Power iteration with two-sided bounds for the transverse-field Ising model on an open chain of four sites

The bonds ⟨ij⟩ are 1–2, 2–3, 3–4. With Pauli matrices, H = Σ J ZᵢZⱼ − Σ h Xᵢ. Enclose the lowest eigenvalue E₀ for
  (a) J = −1 on 2–3 and 1 elsewhere; h = 1 on sites 1, 4 and 2 elsewhere
  (b) J = 2 on 2–3 and −2 elsewhere; h = 3
  (c) J = −1; h = 2

Bounds are rounded outwards (lower ones down, upper ones up). Percentages come from the rounded numbers as printed.

(a) No off-diagonal element is positive, so by Perron–Frobenius some ground state is nonnegative and has every symmetry. Up to the site permutation (1 4)(2 3), and flipping all spins, the amplitudes (with their weights) are ψ₁ on ↑↑↑↑ (2), ψ₂ on ↓↑↑↑ (4), ψ₃ on ↑↓↑↑ (4), ψ₄ on ↓↓↑↑ (2), ψ₅ on ↓↑↓↑ (2), ψ₆ on ↓↑↑↓ (2). The weight w counts the configurations that share an amplitude. H is symmetric for the squared norm Σ wψ², and ⟨H⟩ = Σ wψ(Hψ)/Σ wψ². On the amplitudes, H acts as
  (Hψ)₁ = ψ₁ − 2ψ₂ − 4ψ₃
  (Hψ)₂ = −ψ₁ − ψ₂ − 2ψ₄ − 2ψ₅ − ψ₆
  (Hψ)₃ = −2ψ₁ + ψ₃ − ψ₄ − ψ₅ − 2ψ₆
  (Hψ)₄ = −4ψ₂ − 2ψ₃ + 3ψ₄
  (Hψ)₅ = −4ψ₂ − 2ψ₃ − ψ₅
  (Hψ)₆ = −2ψ₂ − 4ψ₃ − 3ψ₆

For any positive ψ, E₀ lies between the least and the greatest ratio Hψ/ψ (Collatz–Wielandt), taken entry by entry. A well-chosen constant minus H amplifies the ground state. Apply 2 − H repeatedly, removing common factors. Each row gives valid bounds, rounded outwards, with the first entry that sets each, and the best are kept:
ψ | Hψ | least ratio | greatest ratio
(1, 1, 1, 1, 1, 1) | (−5, −7, −5, −3, −7, −9) | −9.0000 (ψ₆) | −3.0000 (ψ₄)
(7, 9, 7, 5, 9, 11) | (−39, −55, −43, −35, −59, −79) | −7.1819 (ψ₆) | −5.5714 (ψ₁)
(53, 73, 57, 45, 77, 101) | (−321, −471, −373, −271, −483, −677) | −6.7030 (ψ₆) | −6.0222 (ψ₄)
(427, 617, 487, 361, 637, 879) | (−2755, −3919, −3123, −2359, −4079, −5819) | −6.6201 (ψ₆) | −6.3517 (ψ₂)
The last ψ has ⟨H⟩ = −35238112/5453552 ≤ −6.4614.

Hence −6.6201 ≤ E₀ ≤ −6.4614, a gap of 4.6% of the trial energy's depth below the best unsymmetrized configuration (at −3). Numerically (uncertified) E₀ ≈ −6.4641, so the lower bound has 98% of the slack.

(b) Now
  (Hψ)₁ = −2ψ₁ − 6ψ₂ − 6ψ₃
  (Hψ)₂ = −3ψ₁ + 2ψ₂ − 3ψ₄ − 3ψ₅ − 3ψ₆
  (Hψ)₃ = −3ψ₁ − 2ψ₃ − 3ψ₄ − 3ψ₅ − 3ψ₆
  (Hψ)₄ = −6ψ₂ − 6ψ₃ − 6ψ₄
  (Hψ)₅ = −6ψ₂ − 6ψ₃ + 2ψ₅
  (Hψ)₆ = −6ψ₂ − 6ψ₃ + 6ψ₆

Apply 4 − H repeatedly:
ψ | Hψ | least ratio | greatest ratio
(1, 1, 1, 1, 1, 1) | (−14, −10, −14, −18, −10, −6) | −18.0000 (ψ₄) | −6.0000 (ψ₆)
(9, 7, 9, 11, 7, 5) | (−114, −82, −114, −162, −82, −66) | −14.7273 (ψ₄) | −11.7142 (ψ₂)
(75, 55, 75, 103, 55, 43) | (−930, −718, −978, −1398, −670, −522) | −13.5729 (ψ₄) | −12.1395 (ψ₆)
(615, 469, 639, 905, 445, 347) | (−7878, −5998, −8214, −12078, −5758, −4566) | −13.3459 (ψ₄) | −12.7889 (ψ₂)
The last ψ has ⟨H⟩ = −72091776/5544496 ≤ −13.0024.

Hence −13.3459 ≤ E₀ ≤ −13.0024, a gap of 4.9% of the trial energy's depth below the best unsymmetrized configuration (at −6). Numerically E₀ ≈ −13.0078, so the lower bound has 98% of the slack.

(c) Now
  (Hψ)₁ = −3ψ₁ − 4ψ₂ − 4ψ₃
  (Hψ)₂ = −2ψ₁ − ψ₂ − 2ψ₄ − 2ψ₅ − 2ψ₆
  (Hψ)₃ = −2ψ₁ + ψ₃ − 2ψ₄ − 2ψ₅ − 2ψ₆
  (Hψ)₄ = −4ψ₂ − 4ψ₃ − ψ₄
  (Hψ)₅ = −4ψ₂ − 4ψ₃ + 3ψ₅
  (Hψ)₆ = −4ψ₂ − 4ψ₃ + ψ₆

Apply 2 − H repeatedly:
ψ | Hψ | least ratio | greatest ratio
(1, 1, 1, 1, 1, 1) | (−11, −9, −7, −9, −5, −7) | −11.0000 (ψ₁) | −5.0000 (ψ₅)
(13, 11, 9, 11, 7, 9) | (−119, −91, −71, −91, −59, −71) | −9.1539 (ψ₁) | −7.8888 (ψ₃)
(145, 113, 89, 113, 73, 89) | (−1243, −953, −751, −921, −589, −719) | −8.5725 (ψ₁) | −8.0684 (ψ₅)
The last ψ has ⟨H⟩ = (−360470 − 430756 − 267356 − 208146 − 85994 − 127982)/(42050 + 51076 + 31684 + 25538 + 10658 + 15842) ≤ −8.3727.

Hence −8.5725 ≤ E₀ ≤ −8.3727, a gap of 3.7% of the trial energy's depth below the best unsymmetrized configuration (at −3). Numerically E₀ ≈ −8.3768, so the lower bound has 98% of the slack.